Frustrating spins 1/2 on a polyhedron of 8 triangles and 2 quadrilaterals

All 8 sites have spin s = 1/2. H = Σ J Sᵢ·Sⱼ over 16 bonds:
J = 2 on 1–2, 2–3, 2–5, 2–8, 5–6, 6–7, 6–8
J = −1 on 1–4, 1–5, 3–4, 3–8, 4–7, 5–7, 7–8
J = x on 4–5, 4–8
As x rises from 0, bound the first point x* at which the ground state's total spin changes.

Bounds are rounded outwards (lower ones down, upper ones up), and the intercepts and slopes of the states' lines are rounded up. Percentages come from the printed bounds.

Write H = A + xB. For x ≤ 0, Lieb–Mattis applies to the sublattices {1,3,4,5,7,8} and {2,6}, of spins 6×1/2 = 3 and 2×1/2 = 1, so S = 2. Let E be the lowest energy with S = 2, and F that of the other 4 sectors. Certified diagonalization (<0.1 s) gives, at x = 0:
S | multiplets | energy ≥ | slope ⟨B⟩ ≤
0 | 14 | −4.574 | −0.901
1 | 28 | −5.469 | −0.820
2 | 20 | −6.999 | 0.426
3 | 7 | −3.468 | 0.431
4 | 1 | 1.749 | 0.501

Split B into solvable pieces, with S(…) summing spins:
  S₄·S(5,8) ≥ −(1/2)×(1 + 1) = −1
So B ≥ −1. By Weyl, F ≥ −5.469 − x while E's state at x = 0 gives E ≤ −6.998 + 0.426x, so x* ≥ 1.529/1.426 ≥ 1.07.

E and F are concave, so they lie above their chords and below their states' lines ⟨A⟩ + x⟨B⟩. The spin holds while one of E's lines is under F's chords, and has changed once one of F's lines is under E's chords. A coarse scan first finds the spin changed at x = 1.5, so start there.
x = 1.5: E ≥ −6.442 with line −6.865 + 0.283x, and F ≥ −6.868 (S = 1) with line −5.414 − 0.968x.
  −6.865 + 0.283x minus F's chord is −1.396 at 0 and 0.4275 at 1.5, so x* ≥ 1.5×1.396/1.8235 ≥ 1.148.
  −5.414 − 0.968x minus E's chord is 1.585 at 0 and −0.424 at 1.5, so x* ≤ 1.5×1.585/2.009 ≤ 1.184.
x = 1.17: E ≥ −6.544 with line −6.935 + 0.335x, and F ≥ −6.55 (S = 1) with line −5.424 − 0.961x.
  −6.935 + 0.335x minus F's chord is −1.466 at 0 and 0.00695 at 1.17, so x* ≥ 1.17×1.466/1.47295 ≥ 1.1644.
  −5.424 − 0.961x minus E's chord is 1.575 at 0 and −0.00437 at 1.17, so x* ≤ 1.17×1.575/1.57937 ≤ 1.1668.

So 1.1644 ≤ x* ≤ 1.1668. The width is 0.21% of the lower end, and Weyl's bound reached 92% of that end. To first order in x, S = 1 would cross at (−5.469 + 6.999)/(0.426 + 0.82) ≈ 1.23. Classical spins start to cant near 1.05. Further diagonalization finds a ground state with S = 1 at x = 1.17, 1.5, 2, 3, 5 and 10.